Raising a lower bound a few operators at a time: 9 electrons in 6 orbitals of the methylperoxyl radical with its O2–O3 bond stretched to 1.45 Å

The methylperoxyl radical (CH₃O₂, SMILES CO[O], with its heavy atoms numbered from the left), with its O2–O3 bond stretched from 1.30 to 1.45 Å. Its heavy atoms lie in the xy plane. We keep 9 electrons in 6 localized ROHF/cc-pVDZ orbitals of the doublet, and freeze the other 16. Filled in the mean field: 1 = sp(O2), 2 = σ(O2–O3), 3 = pz(O2), 4 = p(O3). Half filled: 5 = pz(O3). Empty: 6 = σ*(O2–O3).

Let a_p and b_p remove an up and a down electron from orbital p, and E_pq = a_p†a_q + b_p†b_q. Then H = Σ h_pq E_pq + ½ Σ (pq|rs) (E_pq E_rs − δ_qr E_ps) is defined by these rounded integrals, with h_pq = h_qp and (pq|rs) = (qp|rs) = (rs|pq). Any others are set to zero. That can drop small repulsion integrals. With that and the rounding, this H is only a model of the active space. Energies are in millihartree.
h11 = −5140, h22 = −5441, h33 = −4787, h44 = −4492, h55 = −4516, h66 = −4777, h12 = −307, h14 = 50, h16 = −223, h24 = 33, h26 = −148, h35 = 6, h46 = −10
(11|11) = 916, (11|22) = 548, (11|33) = 708, (11|44) = 316, (11|55) = 343, (11|66) = 574, (22|22) = 740, (22|33) = 570, (22|44) = 570, (22|55) = 573, (22|66) = 698, (33|33) = 731, (33|44) = 350, (33|55) = 384, (33|66) = 574, (44|44) = 802, (44|55) = 712, (44|66) = 580, (55|55) = 780, (55|66) = 588, (66|66) = 708
(12|12) = 38, (13|13) = 99, (15|15) = 8, (16|16) = 56, (23|23) = 34, (24|24) = 30, (25|25) = 25, (26|26) = 226, (34|34) = 3, (35|35) = 54, (36|36) = 26, (45|45) = 39, (46|46) = 28, (56|56) = 29
(11|12) = 9, (11|14) = 5, (11|16) = −18, (11|24) = −13, (11|26) = 192, (11|35) = −105, (22|12) = 44, (22|14) = −4, (22|16) = 59, (22|24) = −2, (22|26) = 4, (22|35) = 5, (33|12) = 22, (33|16) = 10, (33|26) = 162, (33|35) = −97, (44|12) = 11, (44|14) = 2, (44|16) = 48, (44|24) = −3, (44|26) = −185, (44|35) = 91, (44|46) = 4, (55|12) = 9, (55|14) = 2, (55|16) = 45, (55|24) = −2, (55|26) = −168, (55|35) = 98, (55|46) = 3, (66|12) = 27, (66|16) = 44, (66|24) = −3, (66|26) = 3, (66|46) = 2
(12|14) = −3, (12|16) = 43, (12|24) = −6, (12|26) = 18, (12|46) = 2, (13|15) = −28, (13|23) = 24, (13|25) = 3, (13|36) = 17, (13|56) = −5, (14|16) = −3, (14|24) = −2, (14|46) = 2, (15|23) = −6, (15|25) = −3, (15|36) = −3, (15|56) = 4, (16|24) = −3, (16|26) = −10, (16|35) = 13, (23|25) = 8, (23|36) = 23, (23|56) = −17, (24|46) = −26, (25|36) = −9, (25|56) = −24, (26|35) = −88, (26|46) = −3, (34|45) = 9

E₀ is the lowest energy of this finite-basis H for 9 electrons with total spin 1/2. ⟨H⟩ is linear in the moments γ_pq = ⟨E_pq⟩ and Γ(pq|rs) = ⟨E_pq E_rs⟩ − δ_qr γ_ps, the spin-free one- and two-electron reduced density matrices (RDMs). As H is real, we can take the state to be real, with γ_pq = γ_qp and Γ(pq|rs) = Γ(rs|pq) = Γ(qp|sr). Minimizing ⟨H⟩ over all values of the moments that meet a chosen set of necessary conditions is a semidefinite program, and gives a lower bound (the variational 2-RDM method, or bootstrap).

Our operators are the excitations E_pq, the triplet excitations M_pq = √6 b_p†a_q, the singlet pairs S_pq = b_q a_p + b_p a_q, the triplet pairs T_pq = √6 a_q a_p, the hole pairs S† and T†, and c_p = √2 a_p and c†. The square roots only clear fractions. Averaging a state over all directions of its spin leaves γ and Γ unchanged, so we always do so, for trial states too. Then γ and Γ determine the averages of our operators' products. Normal ordering gives
⟨E_pq†E_rs⟩ = δ_pr γ_qs + Γ(qp|rs)
⟨T_pq†T_rs⟩ = Γ(pr|qs) − Γ(ps|qr)
⟨c_p†c_q⟩ = γ_pq
For holes, replace γ_pq by 2δ_pq − γ_pq, and add 2δ_pq w_rs + 2δ_rs w_pq − δ_ps w_rq − δ_rq w_ps to each Γ(pq|rs), where w = δ − γ.

The N-representability conditions that we impose are:
- Sum rules, two for the number of electrons and one for the total spin: Σ γ_pp = 9, Σ_r Γ(pq|rr) = 8γ_pq and Σ Γ(pq|qp) = −24.
- Box bounds: 0 ≤ γ_pp ≤ 2, 0 ≤ Γ(pp|qq) ≤ 4, and any other γ is within ±1 and Γ within ±2.
- ⟨A†A⟩ ≥ 0 for each single operator A above.
- The square O†O has ⟨O†O⟩ ≥ 0 for every real combination O of the operators in a chosen basis, so that their moment matrix ⟨A†B⟩ is positive semidefinite. It has a block for each type of operator, and the constant 1 counts as type E. Complete blocks give the P (S, T), Q (S†, T†) and G (E, M) conditions.

This H is small enough to diagonalize, so we do that first. To make a trial state, we take the main kets of the exact lowest state, and optimize and round their amplitudes. This trial state, which we don't normalize, gives an upper bound. In its kets, pq creates the singlet pair a_p†b_q† + a_q†b_p†, pp creates a_p†b_p†, and a lone p creates a_p†.
ψ = 100|11 22 33 44 5⟩ − 15|11 33 44 66 5⟩ − 12|11 22 44 55 3⟩ − 8|11 26 44 55 3⟩ − 4|11 33 44 56 2⟩ − 3|12 33 44 66 5⟩ − 3|22 33 44 66 5⟩ − 2|11 22 33 66 5⟩ − 2|11 22 44 66 5⟩ − 2|11 44 55 66 3⟩ − 2|15 22 33 44 6⟩ + 2|16 22 44 55 3⟩ + |11 23 44 55 6⟩ − |12 44 55 66 3⟩
Its energy is U ≈ −25361.878, and its correlation energy, counted from its first ket, is 53. The orbitals hold 1.99, 1.94, 1.97, 2.00, 1.03 and 0.07 electrons. By the gap we mean U minus the lower bound, and by a gain or loss a rise or fall of the lower bound. We also solve with complete blocks beforehand, and use that bound and E₀ to judge our progress and decide when to stop.

We start with these operators in the basis:
Complete blocks: S†
The bound is then −30136.

At each step we look for single operators or small groups that would rule out the current minimizer, and shortlist them, mainly by cheap estimates that use ψ. We try each candidate by solving again, and keep the one that raises the bound most per operator. Those that we show or work through are picked afterwards: the winner, and a sample that favours large gains and violations. Choices are made before rounding, and ties or very near ties are broken arbitrarily. Gains, losses and computed bounds follow from the rounded gaps, so a very small gain or loss shows as zero. Moments, matrix entries, weights and other diagnostics are each rounded from unrounded values, so they can disagree in the last digits, or show as zero when small. Numbers are computed in floating point unless they are called proved. Proved bounds are rounded outwards, and the windows between them come from the printed numbers, as do percentages. By the minimizer we mean the optimal moments, taken near their analytic centre if they aren't unique.

The dual solution is a certificate: it writes ⟨H⟩ as the bound plus nonnegative terms, such as weighted squares. A term's slack is its value in ψ, so the slacks add up to the gap and show where the bound, or ψ, falls short. In a tight certificate, an operator's square can therefore have a large weight only if the operator nearly annihilates ψ. A certificate's split into squares isn't unique, so squares that we quote in different places can come from different splits. In tables, O combines the new operators, and perhaps some already in the basis, so that its square has a negative average at the minimizer.

Step 1. The gap is 4774. We try 13 candidates, and show 8.
Terms with most slack, taking at most one from each block: 332(2 − Γ(26|44)) has 628; 284(2 + Γ(11|26)) has 598; 302(2 − Γ(26|55)) has 581.
The off-diagonal moments that lower the minimizer's energy most, relative to ψ, are Γ(11|26) = −2 (0.11 in ψ; coefficient 384 in ⟨H⟩, counting every term with this moment), Γ(26|44) = 2 (0.11 in ψ; coefficient −370 in ⟨H⟩) and Γ(26|33) = −2 (0.09 in ψ; coefficient 324 in ⟨H⟩).
add | O | ⟨O†O⟩ | in ψ | gain
E11, E26, E35 | E26 − E35 + 0.6 E11 | −7.3 | 1.4 | 828
E11, E26, E35, E44 | E26 − E35 + 0.8 E11 − 0.8 E44 | −17 | 0.1 | 2097
M12, M16 | M12 − M16 | −4.0 | 0.02 | 399
T12†, T14† | T12† − T14† | −11 | 0 | 43
T12†, T16† | T12† + T16† | −8.0 | <0.01 | 957
T13†, T15†, T36† | T13† + T36† − 0.9 T15† | −26 | 0.1 | 537
T13†, T25†, T36† | T13† + T36† + 0.9 T25† | −26 | 0.1 | 565
T24†, T46† | T24† + T46† | −8.0 | 0 | 821
We keep E11, E26, E35 and E44. To see why E11 and E44 go together, note that E11|11 22 33 44 5⟩ = E44|11 22 33 44 5⟩. So this ket of ψ is annihilated by E11 − E44. Its square averages to 0.008 in ψ, against 4.0 for E11 alone. The new certificate has E44 in the square of E26 − 0.79 E44 + 0.63 E11 − 0.47 E35, with weight 220, and its cross terms with E44 supply −349 of the coefficient −370 of Γ(26|44) in ⟨H⟩.

Step 2. The gap is 2677. We try 23 candidates, and show 9.
Off the diagonal, the energy is lowered most by Γ(26|33) = −2 (0.09 in ψ; coefficient 324 in ⟨H⟩), Γ(26|55) = 2 (0.08 in ψ; coefficient −336 in ⟨H⟩) and γ12 = 1 (0.01 in ψ; coefficient −614 in ⟨H⟩).
The minimizer has Γ(26|33) = −2 (0.09 in ψ; coefficient 324 in ⟨H⟩) and Γ(23|36) = 2 (−0.05 in ψ; coefficient 46 in ⟨H⟩). For A = T23† and B = T36†,
⟨A†A⟩ = 6 − 3γ22 − 3γ33 + Γ(22|33) − Γ(23|32) = 0
⟨A†B⟩ = 3γ26 + Γ(23|36) − Γ(26|33) = 4.00, ⟨B†B⟩ = 6 − 3γ33 − 3γ66 + Γ(33|66) − Γ(36|63) = 0
So O = A − B has ⟨O†O⟩ = −8.0, against 0.02 in ψ.
Adding T23† and T36† would constrain Γ(26|33) and Γ(23|36), whose box-bound terms have slack 382 + 131 = 513. They gain 549.
Other candidates:
add | O | ⟨O†O⟩ | in ψ | gain
1 | E35 − 0.6 | −0.49 | 0.25 | 10
E21 | E21 + E35 | −3.7 | 0.09 | 119
E33 | E26 + 0.8 E33 − 0.5 E11 | −2.6 | 0.46 | 287
E55 | E26 − 0.5 E55 | −1.1 | 0.27 | 459
E64 | E64 + 0.9 E11 − 0.9 E44 | −1.8 | 1.9 | 7
M26, M33 | M26 + M33 | −3.5 | 0.23 | 151
T25, T56 | T56 + 0.6 T25 | −2.4 | 1.1 | 143
T12†, T14† | T12† − T14† | −11 | 0 | 44
We keep E55, which counts the electrons in pz(O3). Note that E55|11 22 33 44 5⟩ = 0.5 E11|11 22 33 44 5⟩. So this ket of ψ is annihilated by E55 − 0.5 E11. Its square averages to 0.031 in ψ, against 1.1 for E55 alone. The new certificate has E55 in the square of E26 − 0.46 E44 + 0.43 E11 − 0.4 E55 + …, with weight 362, and its cross terms with E55 supply −288 of the coefficient −336 of Γ(26|55) in ⟨H⟩.

Step 3. The gap is 2218. We try 22 candidates, and show 9.
The minimizer has Γ(16|53) = −2 (0.01 in ψ; coefficient 26 in ⟨H⟩). For A = E16, B = E35 and C = E33,
⟨A†A⟩ = γ66 + Γ(16|61) = 0.01
⟨A†B⟩ = Γ(16|53) = −2, ⟨B†B⟩ = γ55 + Γ(35|53) = 0.34
⟨A†C⟩ = Γ(16|33) = 1.21, ⟨B†C⟩ = γ35 + Γ(33|35) = 1.84, ⟨C†C⟩ = γ33 + Γ(33|33) = 2.97
So O = A + B − 0.5C has ⟨O†O⟩ = −6.0, against 0.77 in ψ.
Adding E16 and E33 would constrain Γ(26|33), Γ(16|44), Γ(16|55) and Γ(16|53), whose box-bound terms have slack 57 + 54 + 34 + 20 = 165. They gain 1079, and separately they gain 204 and 691.
Other candidates:
add | O | ⟨O†O⟩ | in ψ | gain
E14 | E14 − 0.9 E26 | −3.3 | 0.06 | 99
E16, E33, E62 | E35 + 0.8 E16 − 0.6 E33 − 0.6 E62 | −8.4 | 1.7 | 1380
E24 | E24 + E26 | −3.5 | 0.14 | 43
E33 | E26 + 0.8 E33 − 0.7 E11 | −4.4 | 0.11 | 691
E41 | E26 + E41 | −3.1 | 0.07 | 88
E53 | E26 − E53 | −3.3 | 0.72 | 301
T23, T36 | T36 − 0.6 T23 | −2.8 | 2.4 | 218
T23†, T36† | T23† − T36† | −8.6 | 0.02 | 665
We keep E33, which counts the electrons in pz(O2). Note that E33|11 22 33 44 5⟩ = E44|11 22 33 44 5⟩. So this ket of ψ is annihilated by E33 − E44. Its square averages to 0.032 in ψ, against 3.9 for E33 alone. The new certificate has E33 in the square of E26 − 0.57 E44 − 0.54 E55 + 0.39 E33 + …, with weight 303, and its cross terms with E33 supply 236 of the coefficient 324 of Γ(26|33) in ⟨H⟩.

Step 4. The gap is 1527. We try 21 candidates, and show 6.
Slack in each block or other part of the certificate, leaving out any that rounds to zero: box bounds 1455, single operators 10, E 25, S† 37.
Off the diagonal, the energy is lowered most by γ12 = 1 (0.01 in ψ; coefficient −614 in ⟨H⟩), Γ(26|35) = 2 (0.16 in ψ; coefficient −176 in ⟨H⟩), Γ(16|22) = −2 (0.03 in ψ; coefficient 118 in ⟨H⟩) and Γ(26|44) = 0.68 (0.11 in ψ; coefficient −370 in ⟨H⟩).
The minimizer has Γ(16|53) = −2 (0.01 in ψ; coefficient 26 in ⟨H⟩), γ55 = 1.39, γ66 = 0.17, Γ(16|61) = −0.17 and Γ(35|53) = −1.19. For O = E16 + 0.9 E35,
⟨O†O⟩ = [γ66 + Γ(16|61)] + 0.81[γ55 + Γ(35|53)] + 1.8Γ(16|53) = 0.00 + 0.16 − 3.60 = −3.44, against 0.04 in ψ.
Adding E16 would constrain Γ(16|53), Γ(16|44) and Γ(16|55), whose box-bound terms have slack 58 + 54 + 34 = 146. It gains 388.
Other candidates:
add | O | ⟨O†O⟩ | in ψ | gain
E41 | E26 + E41 | −3.5 | 0.07 | 91
E46 | E46 + 0.7 E11 − 0.7 E33 | −5.4 | 0.02 | 30
E62 | E35 − 0.7 E62 | −1.6 | 0.76 | 294
M16, M33 | M16 − 0.9 M33 | −4.5 | 0.08 | 223
T23, T56 | T56 + 0.6 T23 | −2.7 | 1.9 | 157
We keep E16, which moves an electron from σ*(O2–O3) to sp(O2). Since E16 puts an electron into the nearly full sp(O2), it nearly annihilates ψ, and its square averages to only 0.0055 there. The new certificate has E16 in the square of E16 − 0.46 E33 + 0.44 E11 − 0.23 E26 + …, with weight 103.

Step 5. The gap is 1139. We try 19 candidates, and show 8.
Slack by part: box bounds 1056, single operators 10, E 28, S† 45.
Terms with most slack: 286(1 − γ12) has 282; 145(2 − Γ(26|35)) has 266; 102(1 + γ14) has 102.
(a) The minimizer has Γ(25|36) = −2 (−0.06 in ψ; coefficient −18 in ⟨H⟩) and Γ(26|35) = 2 (0.16 in ψ; coefficient −176 in ⟨H⟩). For A = T23† and B = T56†,
⟨A†A⟩ = 6 − 3γ22 − 3γ33 + Γ(22|33) − Γ(23|32) = 0
⟨A†B⟩ = Γ(25|36) − Γ(26|35) = −4, ⟨B†B⟩ = 6 − 3γ55 − 3γ66 + Γ(55|66) − Γ(56|65) = 1.33
So O = A + 0.8B has ⟨O†O⟩ = −5.5, against 1.5 in ψ.
Adding T23† and T56† would constrain Γ(26|35) and Γ(25|36), whose box-bound terms have slack 266 + 25 = 291. They gain 249.
(b) The minimizer has Γ(33|46) = 2 (0.00 in ψ; coefficient 0 in ⟨H⟩), Γ(11|46) = −1.97 (0.00 in ψ; coefficient 0 in ⟨H⟩), γ11 = 1.96, γ33 = 1.73, γ66 = 0.23, Γ(11|11) = 1.96, Γ(11|33) = 3.38, Γ(33|33) = 1.47 and Γ(46|64) = −0.23. For O = E46 + 0.7 E11 − 0.7 E33,
⟨O†O⟩ = [γ66 + Γ(46|64)] + 0.49[γ11 + Γ(11|11)] + 0.49[γ33 + Γ(33|33)] + 1.4Γ(11|46) − 1.4Γ(33|46) − 0.98Γ(11|33) = 0.00 + 1.92 + 1.57 − 2.76 − 2.80 − 3.31 = −5.38, against 0.02 in ψ.
Adding E46 gains 31.
(c) The minimizer has Γ(16|35) = −2 (−0.04 in ψ; coefficient 26 in ⟨H⟩), Γ(16|61) = −0.15 and Γ(35|53) = −1.22. For O = E16 + 0.9 E53,
⟨O†O⟩ = [γ66 + Γ(16|61)] + 0.81[γ33 + Γ(35|53)] + 1.8Γ(16|35) = 0.08 + 0.41 − 3.60 = −3.11, against 0.72 in ψ.
Adding E53 would constrain Γ(26|35) and Γ(16|35), whose box-bound terms have slack 266 + 63 = 329. It gains 327.
Gains from other candidates: E12 → 226; E24 → 65; E62 → 301; T13, T23 and T56 → 235; c1† and c2† → 245.
We keep E53, which moves an electron from pz(O2) to pz(O3). Note that E26|11 26 44 55 3⟩ = −2 E53|11 22 33 44 5⟩ and E26|11 23 44 55 6⟩ = E53|11 22 33 44 5⟩. In ψ, |11 26 44 55 3⟩, |11 23 44 55 6⟩ and |11 22 33 44 5⟩ have amplitudes −8, 1 and 100, so they cancel in E26 − 0.17 E53. Its square averages to 0.047 in ψ, against 0.074 for E26 alone. The new certificate has E53 in the square of E26 − 0.44 E44 + 0.41 E11 − 0.39 E53 + …, with weight 200, and its cross terms with E53 supply −158 of the coefficient −176 of Γ(26|35) in ⟨H⟩.

Step 6. The gap is 812. We try 18 candidates, and show 8.
Off the diagonal, the energy is lowered most by γ12 = 1 (0.01 in ψ; coefficient −614 in ⟨H⟩), Γ(26|44) = 0.74 (0.11 in ψ; coefficient −370 in ⟨H⟩), Γ(26|55) = 0.60 (0.08 in ψ; coefficient −336 in ⟨H⟩) and γ26 = 0.47 (0.06 in ψ; coefficient −296 in ⟨H⟩).
The minimizer has Γ(12|53) = 2 (0.00 in ψ; coefficient 0 in ⟨H⟩), γ22 = 1.79, γ55 = 1.19, Γ(12|21) = −1.78 and Γ(35|53) = −1.01. For O = E12 − E35,
⟨O†O⟩ = [γ22 + Γ(12|21)] + [γ55 + Γ(35|53)] − 2Γ(12|53) = 0.01 + 0.18 − 4.00 = −3.81, against 0.04 in ψ.
Adding E12 would constrain γ12, Γ(12|33), Γ(12|35), Γ(12|53) and Γ(12|55), whose box-bound terms have slack 282 + 59 + 24 + 12 + 4 = 381. It gains 275.
Other candidates:
add | O | ⟨O†O⟩ | in ψ | gain
E21 | E21 + E35 | −3.6 | 0.09 | 277
E24 | E16 − E24 | −3.8 | 0.07 | 66
E62 | E26 − 0.5 E55 + 0.4 E62 | −0.29 | 0.32 | 71
M13, M23 | M13 + 0.9 M23 | −4.9 | 0.08 | 161
T12†, T14† | T12† − T14† | −11 | 0 | 43
c1†, c2† | c1† + 0.9 c2† | −1.6 | 0.03 | 264
c1†, c4† | c1† − c4† | −2.0 | 0.01 | 100
We keep E21, which moves an electron from sp(O2) to σ(O2–O3).

Step 7. The gap is 535. We try 18 candidates.
Slack by part: box bounds 320, single operators 6, E 119, S† 90.
Off the diagonal, the energy is lowered most by γ12 = 0.82 (0.01 in ψ; coefficient −614 in ⟨H⟩), Γ(26|44) = 1.30 (0.11 in ψ; coefficient −370 in ⟨H⟩), Γ(26|55) = 1.16 (0.08 in ψ; coefficient −336 in ⟨H⟩) and γ26 = 0.78 (0.06 in ψ; coefficient −296 in ⟨H⟩).
As a check, we then solve for each operator not yet in block E, with these gains: the constant → 100; E12 → 75; E13 → 0; E14 → 106; E15 → 0; E22 → 67; E23 → 0; E24 → 63; E25 → 0; E31 → 0; E32 → 0; E34 → 0; E36 → 0; E41 → 121; E42 → 62; E43 → 0; E45 → 0; E46 → 51; E51 → 0; E52 → 0; E54 → 0; E56 → 0; E61 → 14; E62 → 130; E63 → 0; E64 → 28; E65 → 0; E66 → 52.
The best of these is also the best of our candidates. We keep E62, which moves an electron from σ(O2–O3) to σ*(O2–O3).

Step 8. The gap is 405. We try 17 candidates, and show 10.
The minimizer has γ24 = −0.80 (0.00 in ψ; coefficient 66 in ⟨H⟩) and Γ(12|41) = −2 (0.00 in ψ; coefficient −6 in ⟨H⟩). For A = T12† and B = T14†,
⟨A†A⟩ = 6 − 3γ11 − 3γ22 + Γ(11|22) − Γ(12|21) = 0
⟨A†B⟩ = −3γ24 + Γ(11|24) − Γ(12|41) = 5.61, ⟨B†B⟩ = 6 − 3γ11 − 3γ44 + Γ(11|44) − Γ(14|41) = 0
So O = A − B has ⟨O†O⟩ = −11, against 0 in ψ.
Adding T12† and T14† would constrain Γ(12|41), whose box-bound term has slack 30. They gain 43.
Other candidates:
add | O | ⟨O†O⟩ | in ψ | gain
1 | E21 + 0.5 E11 − 1.3 | −0.27 | 0.13 | 52
E14 | E14 − 0.7 E16 − 0.7 E26 | −5.4 | 0.03 | 121
E24 | E16 − E24 | −3.7 | 0.07 | 66
E41 | E21 + E41 | −3.7 | 0.06 | 137
E42 | E16 − E42 | −3.7 | 0.01 | 67
E46 | E46 + 0.7 E11 − 0.7 E33 | −5.4 | 0.02 | 51
T12†, T35† | T12† + T35† | −8.0 | <0.01 | 36
T26†, T35† | T26† − T35† | −7.8 | <0.01 | 31
c1†, c4† | c1† − c4† | −1.8 | 0.01 | 90
We keep E41, which moves an electron from sp(O2) to p(O3). Since E41 puts an electron into the nearly full p(O3), it nearly annihilates ψ, and its square averages to only 0.0008 there. The new certificate has E41 in the square of E41 + 0.75 E44 − 0.65 E11 − 0.2 E16 + …, with weight 59, and its cross terms with E41 supply 89 of the coefficient 100 of γ14 in ⟨H⟩.

Step 9. The gap is 268.2. We try 17 candidates, and show 11.
(a) The minimizer has γ12 = 0.51 (0.01 in ψ; coefficient −614 in ⟨H⟩), γ11 = 1.87, Γ(11|11) = 1.78, Γ(11|12) = 0.57 and Γ(12|21) = −1.61. For O = E21 + 0.5 E11 − 1.3,
⟨O†O⟩ = [γ11 + Γ(12|21)] + 0.25[γ11 + Γ(11|11)] + 1.69 + Γ(11|12) − 2.6γ12 − 1.3γ11 = 0.26 + 0.91 + 1.69 + 0.57 − 1.33 − 2.43 = −0.33, against 0.13 in ψ.
Adding the constant gains 65.8.
(b) The minimizer has γ22 = 1.84. For O = c1† + c2†,
⟨O†O⟩ = [2 − γ11] + [2 − γ22] − 2γ12 = 0.13 + 0.16 − 1.02 = −0.73, against 0.038 in ψ.
Adding c1† and c2† gains 48.1.
(c) The minimizer has Γ(33|46) = 2 (0.00 in ψ; coefficient 0 in ⟨H⟩), Γ(11|46) = −2.00 (0.00 in ψ; coefficient 0 in ⟨H⟩), γ33 = 1.78, γ66 = 0.33, Γ(11|33) = 3.30, Γ(33|33) = 1.61 and Γ(46|64) = −0.33. For O = E46 + 0.7 E11 − 0.7 E33,
⟨O†O⟩ = [γ66 + Γ(46|64)] + 0.49[γ11 + Γ(11|11)] + 0.49[γ33 + Γ(33|33)] + 1.4Γ(11|46) − 1.4Γ(33|46) − 0.98Γ(11|33) = 0.00 + 1.79 + 1.66 − 2.80 − 2.80 − 3.23 = −5.38, against 0.02 in ψ.
Adding E46 would constrain Γ(12|46), Γ(33|46) and Γ(46|55), whose box-bound terms have slack 20 + 1 + 1 = 22. It gains 54.2.
Gains from other candidates: E14 → 21.0; E22 → 51.4; E24 → 51.3; E64 → 18.2; E66 → 54.1; M25 and M36 → 25.7; T12†, T26† and T35† → 83.5; T12† and T35† → 36.0.
We keep the constant.

Step 10. The gap is 202.4. We try 16 candidates, and show 10.
Terms with most slack: 18(2 − Γ(15|23)) has 36; 10(2 − Γ(16|42)) has 20; 10(2 − Γ(23|65)) has 19.
(a) The minimizer has Γ(11|46) = −2 (0.00 in ψ; coefficient 0 in ⟨H⟩), Γ(33|46) = 1.97 (0.00 in ψ; coefficient 0 in ⟨H⟩), γ11 = 1.94, γ33 = 1.92, γ66 = 0.19, Γ(11|11) = 1.94, Γ(11|33) = 3.73, Γ(33|33) = 1.85 and Γ(46|64) = −0.19. For O = E46 + 0.7 E11 − 0.7 E33,
⟨O†O⟩ = [γ66 + Γ(46|64)] + 0.49[γ11 + Γ(11|11)] + 0.49[γ33 + Γ(33|33)] + 1.4Γ(11|46) − 1.4Γ(33|46) − 0.98Γ(11|33) = 0.00 + 1.90 + 1.85 − 2.80 − 2.76 − 3.66 = −5.47, against 0.02 in ψ.
Adding E46 would constrain Γ(11|46) and Γ(46|55), whose box-bound terms have slack 5 + 5 = 10. It gains 54.8.
(b) The minimizer has Γ(24|62) = −2 (0.00 in ψ; coefficient 0 in ⟨H⟩), γ22 = 1.90, Γ(24|42) = −1.62 and Γ(26|62) = −0.02. For O = E42 + 0.7 E62,
⟨O†O⟩ = [γ22 + Γ(24|42)] + 0.49[γ22 + Γ(26|62)] + 1.4Γ(24|62) = 0.28 + 0.92 − 2.80 = −1.60, against 1.0 in ψ.
Adding E42 would constrain Γ(24|33), Γ(24|62) and γ24, whose box-bound terms have slack 8 + 7 + 4 = 19. It gains 26.6.
(c) The minimizer has Γ(25|63) = −2 (0.00 in ψ; coefficient −18 in ⟨H⟩), Γ(23|65) = 2 (0.00 in ψ; coefficient −34 in ⟨H⟩), Γ(22|66) = 0.25, Γ(33|55) = 2.50 and Γ(35|53) = −1.24. For O = T26 − 0.7 T35,
⟨O†O⟩ = [Γ(22|66) − Γ(26|62)] + 0.49[Γ(33|55) − Γ(35|53)] − 1.4[Γ(23|65) − Γ(25|63)] = 0.27 + 1.83 − 5.60 = −3.50, against 1.5 in ψ.
Adding T26 and T35 would constrain Γ(23|65) and Γ(25|63), whose box-bound terms have slack 19 + 13 = 32. They gain 23.0.
Gains from other candidates: E14 → 16.8; E24 → 57.3; E64 → 16.1; M23 and M56 → 25.7; M25 and M31 → 30.9; T12† and T35† → 35.8; T26† and T35† → 32.0.
We keep E24, which moves an electron from p(O3) to σ(O2–O3). The new certificate has E24 in the square of E11 − 0.64 E24 − 0.62 E41 − 1.59 + …, with weight 21, and its cross terms with E24 supply 42 of the coefficient 66 of γ24 in ⟨H⟩.

Step 11. The gap is 145.1. We try 14 candidates, and show 11.
(a) The minimizer has Γ(25|63) = −2 (0.00 in ψ; coefficient −18 in ⟨H⟩) and Γ(15|23) = 2 (0.00 in ψ; coefficient −12 in ⟨H⟩). For A = T35†, B = T12† and C = T26†,
⟨A†A⟩ = 6 − 3γ33 − 3γ55 + Γ(33|55) − Γ(35|53) = 0
⟨A†B⟩ = Γ(13|25) − Γ(15|23) = −3.98, ⟨B†B⟩ = 6 − 3γ11 − 3γ22 + Γ(11|22) − Γ(12|21) = 0
⟨A†C⟩ = Γ(23|65) − Γ(25|63) = 4, ⟨B†C⟩ = 3γ16 + Γ(12|26) − Γ(16|22) = 0.17, ⟨C†C⟩ = 6 − 3γ22 − 3γ66 + Γ(22|66) − Γ(26|62) = 0
So O = A + 0.7B − 0.7C has ⟨O†O⟩ = −11, against less than 0.1 in ψ.
Adding T12†, T26† and T35† would constrain Γ(15|23), Γ(23|65) and Γ(25|63), whose box-bound terms have slack 36 + 19 + 13 = 68. They gain 69.8.
(b) The minimizer has γ46 = −0.67 (0.00 in ψ; coefficient −20 in ⟨H⟩) and Γ(34|63) = −2 (0.00 in ψ; coefficient 0 in ⟨H⟩). For A = T34† and B = T36†,
⟨A†A⟩ = 6 − 3γ33 − 3γ44 + Γ(33|44) − Γ(34|43) = 0.12
⟨A†B⟩ = −3γ46 + Γ(33|46) − Γ(34|63) = 5.34, ⟨B†B⟩ = 6 − 3γ33 − 3γ66 + Γ(33|66) − Γ(36|63) = 0.15
So O = A − B has ⟨O†O⟩ = −10, against 0.1 in ψ.
Adding T34† and T36† would constrain Γ(34|63), whose box-bound term has slack 9. They gain 12.3.
(c) The minimizer has Γ(14|61) = 1.33 (0.00 in ψ; coefficient −6 in ⟨H⟩), γ44 = 1.73, γ46 = −0.67, γ66 = 0.19, Γ(14|41) = −1.66 and Γ(16|61) = −0.11. For O = E14 − E16,
⟨O†O⟩ = [γ44 + Γ(14|41)] + [γ66 + Γ(16|61)] − 2[γ46 + Γ(14|61)] = 0.07 + 0.08 − 1.32 = −1.17, against 0.01 in ψ.
Adding E14 gains 8.1.
Gains from other candidates: E22 → 12.5; E42 → 3.3; E46 → 16.6; E64 → 14.1; E66 → 12.5; M25 and M31 → 31.1; T12† and T35† → 35.8; T26† and T35† → 32.0.
We keep T12†, T26† and T35†.

Steps 12 to 22, showing only what we keep:
step | gap | add | O | ⟨O†O⟩ | in ψ | gain
12 | 75.3 | E46 | E46 + 0.7 E11 − 0.7 E33 | −4.6 | 0.02 | 17.3
13 | 58.0 | T16† | T16† − T35† | −7.9 | <0.01 | 15.3
14 | 42.7 | E22 | E35 − 0.7 E22 + 0.5 E33 | −2.2 | 0.12 | 11.1
15 | 31.6 | E61 | E16 − 0.4 E46 + 0.2 E21 + 0.2 E53 + 0.1 E61 | −0.020 | 0.038 | 4.9
16 | 26.74 | E12 | E12 + E46 | −0.23 | 0.008 | 2.48
17 | 24.26 | T25†, T36†, T56† | T36† − 0.9 T25† + 0.3 T56† | −0.43 | 0.064 | 5.04
18 | 19.22 | T23† | T23† + 0.1 T56† | −0.046 | 0.0027 | 3.35
19 | 15.87 | T13† | T13† − 0.1 T56† | −0.013 | 0.018 | 1.44
20 | 14.43 | E32, E52, E56 | E56 − 0.3 E32 − 0.2 E52 | −0.045 | 0.022 | 2.76
21 | 11.67 | E65 | E56 + 0.2 E65 − 0.1 E52 | −0.018 | 0.064 | 1.13
22 | 10.54 | T15† | T15† − 0.8 T13† | −0.016 | 0.0046 | 0.75

With 31 operators added, the bound is −25371.67 and the gap is 9.79. We stop here to keep the program small.

Gains from completing one block: E → 2.06; M → 3.02; S → 1.76; T → 0.00; T† → 1.53.
Completing every block, which gives all of P, Q and G, would leave a gap of 5.34. Adding the T1 and T2 conditions as well, ⟨O†O + OO†⟩ ≥ 0 for every cubic O, would leave 1.307.

To see which of the first 18 choices still matter, we take each out of the final basis in turn:
operators | gain when added | loss if removed now
E11, E26, E35, E44 | 2097 | 444
E55 | 459 | 71.8
E33 | 691 | 2.91
E16 | 388 | 0.50
E53 | 327 | 9.17
E21 | 277 | 0.30
E62 | 130 | 48.7
E41 | 137 | 118.3
1 | 65.8 | 2.81
E24 | 57.3 | 16.66
T12†, T26†, T35† | 69.8 | 48.9
E46 | 17.3 | 12.92
T16† | 15.3 | 10.85
E22 | 11.1 | 1.81
E61 | 4.9 | 2.44
E12 | 2.48 | 2.05
T25†, T36†, T56† | 5.04 | 4.89
T23† | 3.35 | 3.00

Call an orbital full if it holds over 1.5 electrons in ψ, empty if under 0.5, and otherwise half-full. This is what the bound loses when a whole class of operators is taken out of the basis, leaving aside the constant and any linear operators:
block | takes electrons from | puts them into | operators | loss
E | full | full | 9 | 664
E | empty | full | 3 | 149.5
E | half-full | full | 1 | 42.0
E | full | half-full | 2 | 11.34
E | half-full | half-full | 1 | 71.8
E | empty | half-full | 1 | 3.95
E | full | empty | 2 | 51.7
E | half-full | empty | 1 | 1.21
S† | – | full, full | 10 | 1308
S† | – | full, half-full | 4 | 288.0
S† | – | empty, full | 4 | 373
S† | – | half-full, half-full | 1 | 214.9
S† | – | empty, half-full | 1 | 11.91
S† | – | empty, empty | 1 | 130.6
T† | – | full, full | 3 | 41.3
T† | – | full, half-full | 3 | 46.3
T† | – | empty, full | 3 | 13.99
T† | – | empty, half-full | 1 | 2.17

The sum-of-squares certificate for the conditions that we chose, rounded to rational numbers and verified in exact arithmetic, proves E₀ ≥ −25371.67. These are some of its main squares:
weight | operator | slack
386 | E26 − 0.39 E35 − 0.35 E55 + 0.68 + … | 1.1
155 | S11† + 0.19 S14† + 0.16 S22† + 0.16 S33† + … | 0.2
125 | T23† − 0.26 T15† − 0.19 T36† − 0.08 T25† + … | 0.1
95 | S22† + 0.36 S16† + 0.22 S26† + 0.18 S66† + … | 0.5
80 | E56 − 0.67 E32 − 0.21 E52 + 0.08 E65 | 1.4
23 | T25† − 0.79 T36† − 0.13 T56† − 0.06 T15† | 0.4
Note that S22†|11 33 44 66 5⟩ = S66†|11 22 33 44 5⟩. These kets have amplitudes −15 and 100 in ψ, so they cancel in S22† + 0.15 S66†. Its square averages to 0.0054 in ψ, against 0.086 for S22† alone.

With the trial state, we have proved −25371.67 ≤ E₀ ≤ −25361.87, a window of 9.80, or 18% of ψ's correlation energy. Our earlier diagonalization gave E₀ ≈ −25362.68, so the lower bound is off by 8.99 and the upper by 0.81.